Proving the ground-state spin of a seven-site cluster with 12 bonds as the repulsion varies

The seven sites have one orbital each, and the 12 bonds are 1–2–3–4–5–6, 1–4, 1–5, 1–6, 1–7, 2–4, 2–5 and 3–5. The Hamiltonian is H = −t Σ hᵢⱼ + U Σ nᵢ↑nᵢ↓, where hᵢⱼ = Σσ (c†ᵢσ cⱼσ + h.c.) hops along a bond. Here t = −1, so energies are in units of |t|.

E(S) is the finite model's lowest energy with four electrons and total spin S. Which spin is lowest at each point of 1 ≤ U ≤ 3?

Lower bounds are rounded down, intervals where the spin is proved are rounded inwards, and those that contain a crossing outwards. Percentages come from the printed intervals.

The one-electron levels are −2, −1.492, −1, −0.670, 0.256, 1 and 3.906, so four free electrons close a shell below a gap of 0.492. Values on a grid prove nothing in between, but each E is a minimum of functions linear in U, and so is concave. It therefore lies above the chord through any two lower bounds, between their points, and below the straight line ⟨H(U)⟩ of any one trial state, whose slope is that state's number of doubly occupied sites. The lower bounds below come from verified Cholesky factorizations (the numbers of multiplets are 196 for S = 0 and 210 for S = 1; 0.2 s in all), and the lines from the lowest state at each point, rounded upwards.

U | E(0) ≥ | line above E(0) | E(1) ≥ | line above E(1) | other spins ≥
1 | −6.2945 | −6.8837 + 0.5894U | −6.1373 | −6.4331 + 0.296U | −5.1623
1.6 | −5.9739 | −6.7445 + 0.4817U | −5.9782 | −6.3567 + 0.2367U | −5.1623
2 | −5.8504 | −6.3012 + 0.2255U | −5.8903 | −6.2975 + 0.2037U | −5.1623
3 | −5.6571 | −6.1516 + 0.1649U | −5.7200 | −6.1436 + 0.1413U | −5.1623

The lines above E(1) from U = 2 and 3 meet at U ≈ 2.4663, at a height of −5.7951. The nearest rival chord, under E(0), is at −5.7603 there and clears both ends too, so S = 1 on that whole interval. Between U = 1 and 1.6, the chord under E(1) minus the line −6.8837 + 0.5894U above E(0) goes from 0.1570 to −0.03754, which gives S = 0 from 1 up to 1.484. Between U = 1.6 and 1, the chord under E(0) minus the line −6.3567 + 0.2367U above E(1) goes from 0.00408 to −0.1745, which gives S = 1 from 1.6 down to 1.587. The points were chosen one at a time, each near the middle of a long stretch that was still open. Using every interval's chords and the lines from its two ends, they decide this much:

point added | proved | share of the range left open
1 and 3 | S = 0 on (1, 1.41); S = 1 on (2.65, 3) | 62%
2 | S = 0 on (1, 1.45); S = 1 on (1.84, 3) | 20%
1.6 | S = 0 on (1, 1.579); S = 1 on (1.587, 3) | 0.40%

The singlet and the triplet cross somewhere in 1.579 ≤ U ≤ 1.587. At U = 1.6 their lines' slopes are 0.4817 and 0.2367, so raising U favours the triplet.